Closed-walk bounds for the Kitaev model on a partly bond-decorated martini lattice, K = (2, 1)

Spins 1/2, with their three Pauli matrices Γ, sit on the infinite martini lattice with an extra site on each bond of one kind. Its 2D cell has seven sites (A1 to A3, B, C1 to C3), and B(0,−1) is B shifted by (0,−1) cells. Each cell's nine bonds form two symmetry classes:
class 1, K₁ = 2: A1–C1, A1–C2, A2–C1, A2–C3, A3–C2, A3–C3 (making hexagons)
class 2, K₂ = 1: A1–B(0,−1), A2–B, A3–B(−1,0) (original bonds, making three-arm stars)
A site uses a different Γ for each of its bonds in H = Σ K ΓᵢΓⱼ. Bound the ground-state energy per site, e, without assuming a flux sector.

Bounds are rounded outwards (lower ones down, upper ones up), and any percentage after “over” down. Gaps come from the printed bounds.

Kitaev's mapping turns H into free Majorana fermions with conserved bond signs uᵢⱼ = −uⱼᵢ = ±1. For the best signs, e = −⟨|ε|⟩/2, averaged over the eigenvalues ε of Mᵢⱼ = iKuᵢⱼ. Row sums show |ε| ≤ 5. The moments μₙ = ⟨εⁿ⟩ count closed walks, and odd loops cancel against their reverses. Let w₁ be the mean product of iu around these loops, from −1 (π flux) to 1:
w₁: A1–C1–A2–C3–A3–C2, one hexagon a cell
With ΣK² = 9 at A1, 3 at B and 8 at C1,
  μ₂ = 54/7
  μ₄ = 690/7
  μ₆ = 9894/7 + (768/7)w₁
  μ₈ = 21390 + (27648/7)w₁
  μ₁₀ = 2338614/7 + (691200/7)w₁

Per cell, M maps the amplitudes of four B and C sites onto only three A sites, so 1/7 of the modes are zero in every sector. Leaving those out makes μ₀ = 6/7. Cauchy–Schwarz gives e ≥ −√(μ₀μ₂)/2 ≥ −1.2858. An even polynomial that touches t = |ε| from above at 2 and 4 uses more:
  2816 + 1200t² − 48t⁴ + t⁶ − 3456t = (t − 2)²(t − 4)²(44 + 12t + t²) ≥ 0.
Averaging gives 3456⟨|ε|⟩ ≤ 58470/7 + (768/7)w₁, which is at most 59238/7, at w₁ = 1. So e ≥ −1097/896 > −1.2244.

For a trial sector, take u = 1 along each bond as listed, but −1 on A2–B, repeated in every cell. Then w₁ = 1, and this sector has μ₄ = 690/7 and μ₆ = 10662/7. Hölder's inequality gives e ≤ −√(μ₂³/μ₄)/2 ≤ −1.0790, and polynomials under |ε| of degree 8, 12, 16, 20 and 60 give −1.2155, −1.2205, −1.2221, −1.2221 and −1.2221. An uncertified band sum is −1.2222.

Any even polynomial above |ε| on [0, 5] bounds e from below once every loop is given its worst flux. A linear program picks one of each degree, and Sturm's theorem checks it. The last two columns describe the uncertified optimum, and unlike the others use that two loops' signs can fix a third's.
degree | loop types | e ≥ | relative gap to −1.2221 | touches at t | w₁
2 | 0 | −1.2858 | 5.2% | 3.0 | –
4 | 0 | −1.2433 | 1.7% | 2.6, 5.0 | –
6 | 1 | −1.2233 | 0.098% | 2.2, 4.1 | 1
8 | 1 | −1.2229 | 0.065% | 2.2, 4.1, 5.0 | 1
10 | 1 | −1.2224 | 0.025% | 2.1, 3.0, 4.2 | 1
12 | 2 | −1.2223 | 0.016% | 2.1, 2.8, 4.2, 5.0 | 1
14 | 3 | −1.2222 | 0.0082% | 2.0, 2.5, 4.0, 4.2 | 1
16 | 5 | −1.2222 | 0.0082% | 2.0, 2.5, 4.0, 4.2, 5.0 | 1
18 | 6 | −1.2222 | 0.0082% | 2.0, 2.4, 2.7, 4.0, 4.2 | 1
20 | 8 | −1.2222 | 0.0082% | 2.0, 2.3, 2.4, 2.6, 4.0, 4.2, 5.0 | 1

The best lower bound is the table's entry for degree 14, from a separate polynomial that isn't printed. So −1.2222 ≤ e ≤ −1.2221. At degree 20, and using that two loops' signs can fix a third's, w₁ ≤ 0.99 would force e ≥ −1.2219, so over 99% of those hexagons have zero flux.